Two-electron density-matrix bounds for triplet FeO₄²⁻, (12e, 11o)

The model geometry, chosen for the triplet, is Td, with these bond lengths in Å: each Fe–O 1.65. H is the Coulomb Hamiltonian of 12 electrons in the 11 natural orbitals of a ³A₂ CASSCF/cc-pVDZ solution, with 24 inner orbitals (11 a₁, 1 a₂, 6 b₁, 6 b₂) kept full. This finite model is defined by its integrals in double precision, and its lower bounds say nothing about the continuum.

Orbitals (C2v labels; main atomic weights; outer means beyond the valence shells):
1 (a₂): π(Fe–O1, Fe–O2); O1/O2 2p 68%, Fe 3d 19%
2 (a₁): nonbonding; O1/O2 2p 55%, O3/O4 2p 41%
3 (b₂): σ(Fe–O1, Fe–O2); Fe 3d 51%, O1/O2 2p 47%
4 (a₁): σ(Fe–O); Fe 3d 51%, O3/O4 2p 29%
5 (b₁): σ(Fe–O3, Fe–O4); Fe 3d 52%, O3/O4 2p 46%
6 (a₂): π*(Fe–O); Fe 3d 79%, O1/O2 2p 12%
7 (a₁): Fe 3d
8 (b₁): σ*(Fe–O3, Fe–O4); O3/O4 2p 52%, Fe 3d 41%
9 (a₁): σ*(Fe–O); Fe 3d 41%, O3/O4 2p 29%
10 (b₂): σ*(Fe–O1, Fe–O2); O1/O2 2p 51%, Fe 3d 41%
11 (a₁): outer Fe s

The determinant Φ with occupations |22222110000⟩ and unpaired spins up lies at −1561.3411 hartree. E is H's lowest triplet eigenvalue, in millihartree (mEh) from there, and −E will be called the correlation energy. How closely does each positivity condition bound E, and what does it forbid?

Energy bounds are rounded outwards (lower ones down, upper ones up). The gaps and percentages that follow come from the printed numbers, and are rounded down where marked ≥.

⟨H⟩ is linear in the one- and two-electron density matrices (the moments), so its minimum under conditions that every state obeys is a lower bound, here certified in interval arithmetic. The minimizing moments are called the optimum. With annihilators a, occupations n = a†a and their total N, ⟨B†B⟩ ≥ 0 for any linear combination B of monomials aa (D), a†a† (Q) or a†a (G). For aaa (T1) or a†aa (T2), the three-electron terms cancel in ⟨B†B + BB†⟩ ≥ 0. T2′ is ⟨B†B + CC†⟩ ≥ 0, where C is of type a†aa and B adds single annihilators to it. The moments are averaged over the triplet (Ψ's below, too), and obey the sum rules ⟨S²⟩ = 2 and ⟨X(N − 12)⟩ = 0 for X = 1 or a†a. So the 12 electrons form 20 singlet and 46 triplet pairs, and the 10 holes 14 and 31. The 1,045 distinct moments fill blocks of these sizes.
operators | A₁ | A₂ | B₁ | B₂
D, Q, spin 0 | 24 | 14 | 14 | 14
D, Q, spin 1 | 13 | 14 | 14 | 14
G, spin 0 | 37 | 28 | 28 | 28
G, spin 1 | 37 | 28 | 28 | 28
T1, spin 1/2 | 116 | 108 | 108 | 108
T1, spin 3/2 | 33 | 44 | 44 | 44
T2, spin 1/2 | 353 | 326 | 326 | 326
T2, spin 3/2 | 149 | 152 | 152 | 152

H couples Φ by V = 274 mEh to a function with occupations |22211111100⟩ that lies Δ = 1014 above it, so those two alone reach about Δ/2 − √(V² + Δ²/4) = −69. Full CI (24,540 ³A₂ functions) gives a state Ψ with the leading weights |22222110000⟩ 0.666, |22211111100⟩ 0.032, |22220112000⟩ 0.030, |22022110020⟩ 0.027, |22112110110⟩ 0.023, |22221111000⟩ 0.023 and occupations 1.976, 1.907, 1.817, 1.810, 1.806, 1.021, 1.000, 0.219, 0.214, 0.209, 0.021. Ψ proves E ≤ −349.03 and is numerically exact, so a lower bound's gap to that is its own slack. Among cheaper upper bounds, CISD (351 functions) gives −281, CISDT (2,447 functions) gives −297 and CISDTQ (8,366 functions) gives −341.3, with excitations counted by orbital occupations.

In the ladder, Pauli caps each spin orbital at one electron. An eigenvalue is the least value of a condition's mean square over B with coefficients of norm 1, and the last column has those below −10⁻⁵ of the next two conditions, at each optimum.
conditions | E ≥ | gap | gap over −E | seconds | eigenvalues
D | −9399 | 9049.97 | 2593% | 0.4 | Q −5.0, G −22
D+Pauli | −8775 | 8425.97 | 2414% | 0.6 | Q −1.0, G −8.9
DQ | −4076 | 3726.97 | 1068% | 0.6 | G −3.9, T1 −0.50
DG | −444.4 | 95.37 | 27% | 0.7 | Q −0.19, T1 −0.19
DQG | −416.3 | 67.27 | 19% | 0.7 | T1 −0.044, T2 −0.060
DQG+T1 | −389.2 | 40.17 | 12% | 2.6 | T2 −0.020, T2′ −0.035
DQG+T2 | −375.5 | 26.47 | 7.6% | 21 | T1 −0.0030, T2′ −0.014
DQG+T1+T2 | −374.7 | 25.67 | 7.4% | 28 | T2′ −0.013
DQG+T1+T2′ | −357.43 | 8.40 | 2.4% | 30 | –

D alone lets orbital 1 [π(Fe–O1, Fe–O2)] hold 5.34 electrons, and Pauli closes 6.9% of the D gap.

The D+Pauli optimum violates Q, for example on orbitals 1 [π(Fe–O1, Fe–O2)] and 3 [σ(Fe–O1, Fe–O2)]. For B = a†₁↑a†₃↑, B†B = (1−n₁↑)(1−n₃↑) = 1 − n₁↑ − n₃↑ + n₁↑n₃↑ has the mean 0.003 in Ψ, but −0.782 in that optimum. In all, Q closes 56% of the D+Pauli gap. Imposing this inequality alone gives E ≥ −8760, or 0.3% of the gain from Q. All of Q on these 2 orbitals gives E ≥ −8732, or 0.9% of that gain.

The DQ optimum violates G, for example on orbitals 1 [π(Fe–O1, Fe–O2)] and 6 [π*(Fe–O)]. For B = a†₁↑a₆↑, B†B = (1−n₁↑)n₆↑ = n₆↑ − n₁↑n₆↑ has the mean 0.011 in Ψ, but −0.848 in that optimum. In all, G closes 98% of the DQ gap. Imposing this inequality alone gives E ≥ −4069, or 0.2% of the gain from G. All of G on these 2 orbitals gives E ≥ −4067, or 0.2% of that gain.

The DG optimum violates Q, for example on orbitals 1 [π(Fe–O1, Fe–O2)] and 6 [π*(Fe–O)]. Take B₁ = a†₆↑a†₆↓ and B₂ = a†₁↑a†₁↓.
rounded mean of | Ψ | DG
B₁†B₁ = (1−n₆↑)(1−n₆↓) = 1 − n₆↑ − n₆↓ + n₆↑n₆↓ | 0.001 | 0.212
B₂†B₂ = (1−n₁↑)(1−n₁↓) = 1 − n₁↑ − n₁↓ + n₁↑n₁↓ | 0.000 | −0.008
B₁†B₂ = a₆↓a₆↑a†₁↑a†₁↓ = a†₁↑a†₁↓a₆↓a₆↑ | 0.000 | −0.096
The last column's −0.008 for B₂ is already impossible, and the cross term makes it worse. For B = B₁ + 2B₂, ⟨B†B⟩ = 0.212 − 4×0.008 − 4×0.096 = −0.204, against 0.001 in Ψ. In all, Q closes 29% of the DG gap. Imposing this 2×2 block alone gives E ≥ −443.3, or 3.9% of the gain from Q. All of Q on these 2 orbitals gives E ≥ −441.6, or 10% of that gain.

The DQG optimum violates T1, for example on orbitals 5 [σ(Fe–O3, Fe–O4)], 7 [Fe 3d] and 8 [σ*(Fe–O3, Fe–O4)]. Take B₁ = a₇↑a₅↓a₅↑, B₂ = a₈↓a₇↑a₅↑ and B₃ = a₈↑a₇↓a₅↑ (braces are anticommutators).
rounded mean of | Ψ | DQG
{B₁†, B₁} = n₅↑n₅↓n₇↑ + (1−n₅↑)(1−n₅↓)(1−n₇↑) = 1 − n₅↑ − n₅↓ − n₇↑ + n₅↑n₅↓ + n₅↑n₇↑ + n₅↓n₇↑ | 0.451 | 0.462
{B₂†, B₂} = n₅↑n₇↑n₈↓ + (1−n₅↑)(1−n₇↑)(1−n₈↓) | 0.035 | 0.024
{B₃†, B₃} = n₅↑n₇↓n₈↑ + (1−n₅↑)(1−n₇↓)(1−n₈↑) | 0.038 | 0.017
{B₁†, B₂} = −[n₅↑n₇↑ − (1−n₅↑)(1−n₇↑)]a†₅↓a₈↓ = (1 − n₅↑ − n₇↑)a†₅↓a₈↓ | −0.036 | −0.047
{B₁†, B₃} = [n₅↑ + (1−n₅↑)]a†₅↓a†₇↑a₈↑a₇↓ = a†₅↓a†₇↑a₈↑a₇↓ | 0.072 | 0.090
{B₂†, B₃} = [n₅↑ + (1−n₅↑)]a†₇↑a†₈↓a₈↑a₇↓ = a†₇↑a†₈↓a₈↑a₇↓ | −0.005 | 0.013
For B = B₁ + 2B₂ − 3B₃, the last column gives ⟨B†B + BB†⟩ = 0.462 + 4×0.024 + 9×0.017 − 4×0.047 − 6×0.090 − 12×0.013 = −0.173, against 0.417 in Ψ. In all, T1 closes 40% of the DQG gap. Imposing this 3×3 block alone gives E ≥ −416.0, or 1.1% of the gain from T1. All of T1 on these 3 orbitals gives E ≥ −415.5, or 3.0% of that gain.

The DQG optimum violates T2, for example on orbitals 5 [σ(Fe–O3, Fe–O4)], 7 [Fe 3d] and 8 [σ*(Fe–O3, Fe–O4)]. Take B₁ = a†₇↓a₅↓a₅↑, B₂ = a†₇↓a₈↓a₅↑ and B₃ = a†₇↑a₈↑a₅↑.
rounded mean of | Ψ | DQG
{B₁†, B₁} = n₅↑n₅↓(1−n₇↓) + (1−n₅↑)(1−n₅↓)n₇↓ = n₇↓ + n₅↑n₅↓ − n₅↑n₇↓ − n₅↓n₇↓ | 0.451 | 0.450
{B₂†, B₂} = n₅↑(1−n₇↓)n₈↓ + (1−n₅↑)n₇↓(1−n₈↓) | 0.035 | 0.026
{B₃†, B₃} = n₅↑(1−n₇↑)n₈↑ + (1−n₅↑)n₇↑(1−n₈↑) | 0.038 | 0.019
{B₁†, B₂} = [n₅↑(1−n₇↓) − (1−n₅↑)n₇↓]a†₅↓a₈↓ = (n₅↑ − n₇↓)a†₅↓a₈↓ | 0.036 | 0.044
{B₁†, B₃} = [n₅↑ + (1−n₅↑)]a†₅↓a†₇↑a₈↑a₇↓ = a†₅↓a†₇↑a₈↑a₇↓ | 0.072 | 0.090
{B₂†, B₃} = −[n₅↑ + (1−n₅↑)]a†₇↑a†₈↓a₈↑a₇↓ = −a†₇↑a†₈↓a₈↑a₇↓ | 0.005 | −0.013
For B = B₁ − 2B₂ − 3B₃, the last column gives ⟨B†B + BB†⟩ = 0.450 + 4×0.026 + 9×0.019 − 4×0.044 − 6×0.090 − 12×0.013 = −0.147, against 0.417 in Ψ. In all, T2 closes 61% of the DQG gap. Imposing this 3×3 block alone gives E ≥ −416.1, or 0.5% of the gain from T2. All of T2 on these 3 orbitals gives E ≥ −415.5, or 2.0% of that gain.

The DQG+T1 optimum violates T2, for example on orbitals 2 [nonbonding] and 7 [Fe 3d]. For B = a†₂↓a₇↓a₇↑, {B†, B} = (1−n₂↓)n₇↑n₇↓ + n₂↓(1−n₇↑)(1−n₇↓) = n₂↓ − n₂↓n₇↑ − n₂↓n₇↓ + n₇↑n₇↓ has the mean 0.0005 in Ψ, but −0.0011 in that optimum. In all, T2 closes 36% of the DQG+T1 gap. Imposing this inequality alone gains next to nothing. All of T2 on these 2 orbitals gains next to nothing.

T2′ closes 67% of the DQG+T1+T2 gap. Its eigenvalue −0.013 at that optimum belongs to B = 0.59 a₈↑ − 0.53 a₅↑ − 0.13 a†₅↓a₈↓a₈↑ + 0.12 n₈↑a₅↑ + 0.11 n₈↓a₅↑ + …

The optima's moments, here and above, are uncertified. In this selection, n with no arrow counts both spins, and S is an orbital's spin.
rounded mean of | Ψ | DQG+T1+T2′ | DQG+T1 | DQG | DQ
n₁ | 1.976 | 1.969 | 1.959 | 1.960 | 1.024
n₂ | 1.907 | 1.895 | 1.880 | 1.854 | 1.800
n₃ | 1.817 | 1.811 | 1.806 | 1.795 | 1.017
n₄ | 1.810 | 1.804 | 1.798 | 1.794 | 1.033
n₅ | 1.806 | 1.800 | 1.793 | 1.789 | 1.016
n₆ | 1.021 | 1.019 | 0.982 | 0.991 | 0.999
n₇ | 1.000 | 1.002 | 1.019 | 1.015 | 1.001
n₈ | 0.219 | 0.231 | 0.246 | 0.261 | 1.005
n₉ | 0.214 | 0.226 | 0.247 | 0.258 | 1.007
n₁₀ | 0.209 | 0.222 | 0.251 | 0.259 | 1.003
n₁₁ | 0.021 | 0.021 | 0.019 | 0.024 | 1.096
a†₈↑a†₈↓a₅↓a₅↑ | −0.188 | −0.189 | −0.201 | −0.216 | −0.001
a†₁₀↑a†₁₀↓a₃↓a₃↑ | −0.183 | −0.183 | −0.195 | −0.206 | −0.002
a†₉↑a†₉↓a₄↓a₄↑ | −0.146 | −0.149 | −0.169 | −0.192 | −0.002
S₆·S₇ | 0.244 | 0.243 | 0.234 | 0.240 | −0.001
S₈·S₉ | −0.035 | −0.037 | −0.041 | −0.035 | 0.014

So −357.43 ≤ E ≤ −349.03. CISD provably holds at least 281/416.3 ≥ 67.4% of the correlation energy by DQG, and 281/357.43 ≥ 78.6% by DQG+T1+T2′.